Weighted cluster bounds for the site-dependent Hubbard model on the stub chain at n = 2/3

Spin-½ electrons move on an infinite one-dimensional lattice with sites A, B and C in each cell. Each cell's bonds, with the far end's cell offset in brackets, are of two types:
  α (backbone): A–B, B–A(1), with t = 1
  β (stubs): A–C, with t = 0.5
Coordination numbers are 3 for A, 2 for B, and 1 for C.

  H = −Σ_bonds t T_ij + Σ_sites U d_i,

with T_ij = Σ_σ (c†_iσ c_jσ + h.c.), n_i = n_i↑ + n_i↓ and d_i = n_i↑ n_i↓. Here U = 0 on A; U = 2 on B and C. There are n = 2/3 electrons per site, or 2 per cell, and e is the ground-state energy per site. How well do clusters of 2 to 8 sites, and stars, bound e from below?

Bounds are rounded outwards (lower ones down, upper ones up), and levels are rounded down unless marked “about”. Unless stated otherwise, gaps and percentages come from the printed numbers.

Single bonds. Sharing each site's terms equally among its bonds writes H − μ Σ n_i, with μ = −0.8, as a sum of two-site operators h.
  α, 2 per cell (1 = A, 2 = B): h = −T_12 + d_2 + (4/15) n_1 + 0.4 n_2. Its covalent and two ionic singlets form [[2/3, −√2, −√2], [−√2, 8/15, 0], [−√2, 0, 1.8]]. With N = 0 to 4 electrons the lowest levels are 0, 1/3 − (1/15)√226 ≥ −0.6689, −1.1757, 1.5 − (1/30)√1189 ≥ 0.3506 and 7/3.
  β, 1 per cell (1 = A, 2 = C): h = −0.5 T_12 + 2 d_2 + (4/15) n_1 + 0.8 n_2. Its covalent and two ionic singlets form [[16/15, −0.5√2, −0.5√2], [−0.5√2, 8/15, 0], [−0.5√2, 0, 3.6]]. The levels are 0, −1/30, −0.0035, 2.6 − (1/30)√1669 ≥ 1.2382 and 62/15.
A cell has ⟨Σ n_i⟩ = 2, so e ≥ [2 × (−1.1757) − 0.0334 − 0.8 × 2]/3 ≥ −1.3283.

Stars. Give each site its own terms and half of each of its bonds. Its neighbours then enter through a single orbital 2, with hopping ½√(Σt²).
  A: Σt² = 2 × 1² + 0.5², so h = −0.75 T_12, with lowest levels 0, −0.75, −1.5, −0.75 and 0 for N = 0 to 4.
  B: Σt² = 2 × 1², so h = −√0.5 T_12 + 2 d_1, with lowest levels 0, −0.5√2 ≥ −0.7072, −1.1701, 1 − 0.5√6 ≥ −0.2248 and 2 for N = 0 to 4.
  C: Σt² = 0.5², so h = −0.25 T_12 + 2 d_1, with lowest levels 0, −0.25, −0.3808, 1 − 0.25√17 ≥ −0.0308 and 2 for N = 0 to 4.
So e ≥ [−1.5000 − 1.1701 − 0.3808]/3 ≥ −1.0170.

Upper bounds come from trial states. Uncorrelated sites, filled at random so as to minimize just the on-site terms, have energy 0. A Hartree–Fock state with no appreciable local spins and about equal densities on equivalent sites gives e ≤ −0.8533. Matrix-product states of bond dimension 16 and 40 give e ≤ −0.8676 and −0.8685. A gap is the distance from a lower bound to −0.8685, relative to the energy 0.8685 gained over the uncorrelated sites.

Anderson's clusters. Averaging a ground state over the lattice's symmetries keeps its energy and gives equivalent terms equal means. So if a cluster operator h has the same total coefficient, for each type of term, as one cell of H − μ Σ n_i, then 3e − 2μ = ⟨h⟩, which is at least the lowest level λ of h over all sectors of particle number and Sᶻ. Each bound has its own best μ, and a cluster's means refer to a mixture of the lowest states of h with the right density. The table gives the lower bound on e when each total is shared equally, and when the shares are optimized. Sites are named by position, so B1 is site B of cell 1.
row | sites | shape | bonds | largest sector | equal weights | optimized | gap | seconds
(a) | A0 B0 C0 | path | 1α 1β | 9 | −1.2662 | −1.2662 | 46% | <0.1
(b) | B0 A1 B1 C1 | star | 2α 1β | 36 | −0.9633 | −0.9633 | 11% | <0.1
(c) | A0 B0 A1 B1 C1 | tree | 3α 1β | 100 | −0.9756 | −0.9220 | 6.2% | 0.2
(d) | A0 B0 A1 B1 C1 A2 | tree | 4α 1β | 400 | −0.9295 | −0.8972 | 3.3% | 0.3
(e) | A0 B0 A1 B1 C1 A2 B2 | tree | 5α 1β | 1225 | −0.9515 | −0.8949 | 3.0% | 2
(f) | B0 A1 B1 C1 A2 B2 C2 | tree | 4α 2β | 1225 | −0.9240 | −0.8915 | 2.6% | 1
(g) | B0 A1 B1 A2 B2 C2 A3 B3 | tree | 6α 1β | 4900 | −0.9792 | −0.8943 | 3.0% | 9
With equal weights (c), (e) and (g) each lose to some smaller cluster. Optimized, (c) with 5 sites beats every equal-weight row.

Number the sites as listed, from 1. Row (c) has bonds α 12 23 34, β 35. Its optimized weights, at μ = −0.07, round to
  h = −0.33 T_12 − T_23 − 0.67 T_34 − 0.5 T_35 + 1.5 d_2 + 0.5 d_4 + 2 d_5 + 0.15 n_1 − 0.08 n_3 + 0.13 n_2 − 0.06 n_4 + 0.07 n_5.
With 0, 1, 2, … electrons the lowest levels are about 0.00, −1.33, −2.579, −2.627, −2.626, −2.49, −2.11, −1.52, −0.12, 2.04, 4.42. The proved minimum gives e ≥ [−2.6271 − 0.07 × 2]/3 ≥ −0.9224. A separate certificate, not shown, has less rounded coefficients, and its own minimum over all particle numbers gives −0.9220.

Row (d) has bonds α 12 23 34 46, β 35. Its optimized weights, at μ = −0.18, round to
  h = −0.57(T_12 + T_46)/2 − 1.43(T_23 + T_34)/2 − 0.5 T_35 + 2(d_2 + d_4)/2 + 2 d_5 + 0.1(n_1 + n_6)/2 + 0.08 n_3 + 0.18(n_2 + n_4)/2 + 0.18 n_5.
The levels are about 0.00, −1.07, −2.06, −2.21, −2.331, −2.332, −2.323, −1.96, −1.44, −0.56, 0.85, 2.73, 5.08. The proved minimum gives e ≥ [−2.3317 − 0.18 × 2]/3 ≥ −0.8973. A separate certificate with less rounded coefficients gives −0.8972.

Row (f) has bonds α 12 23 35 56, β 24 57. In its certificate, at μ = 0.03, h is the sum over rows of the coefficient times the average of the operators.
operators | equal share | mean at equal shares (uncertified) | optimized coefficient, rounded
T_ij on α bonds, total −2:
  T_12, T_56 | 1/2 | 1.42 | −0.6
  T_23, T_35 | 1/2 | 1.08 | −1.4
d_i on B, total 2:
  d_1, d_6 | 2/3 | 0.04 | 0.43
  d_3 | 1/3 | 0.06 | 1.57
n_i on B, total −0.03:
  n_1, n_6 | 2/3 | 0.49 | −0.12
  n_3 | 1/3 | 0.57 | 0.09
The terms that leave no choice add −0.5(T_24 + T_57)/2 + 2(d_4 + d_7)/2 − 0.03(n_2 + n_5)/2 − 0.03(n_4 + n_7)/2.
The levels are about 0.00, −1.04, −1.92, −2.34, −2.734, −2.735, −2.724, −2.64, −2.49, −2.19, −1.72, −0.78, 0.26, 1.68, 3.82. The proved minimum gives e ≥ [−2.7348 + 0.03 × 2]/3 = −0.8916. A separate certificate with less rounded coefficients gives −0.8915. Equal weights let ⟨T_12⟩ exceed ⟨T_23⟩ by 0.34, and the optimum brings both to about 1.18.

Reweighting (f) gains 0.0325, or 59% of its gap at equal weights. By the unrounded bounds of separate runs, reweighting only T_ij gives 42% of that gain, only d_i gives 3% and only n_i gives 2%. Reweighting all but T_ij gives 3%, all but d_i gives 80% and all but n_i gives 95%.

The gap 0.0230 of (f) splits among the terms of H by the difference of their uncertified means:
term | coefficient per site | mean in the bound | in the best trial state | part of the gap
T_ij on α bonds | −2/3 | 1.1765 | 1.1177 | 0.039
T_ij on β bonds | −1/6 | 0.9001 | 0.9905 | −0.015
d_i on B | 2/3 | 0.0597 | 0.0575 | −0.001
d_i on C | 2/3 | 0.0047 | 0.0050 | 0.0002

Result: −0.8915 ≤ e ≤ −0.8685, a gap of 2.6%. The lower bound comes from the separate certificate for row (f). The best mean-field energy found, −0.8533, is too high by 0.0152 to 0.0382.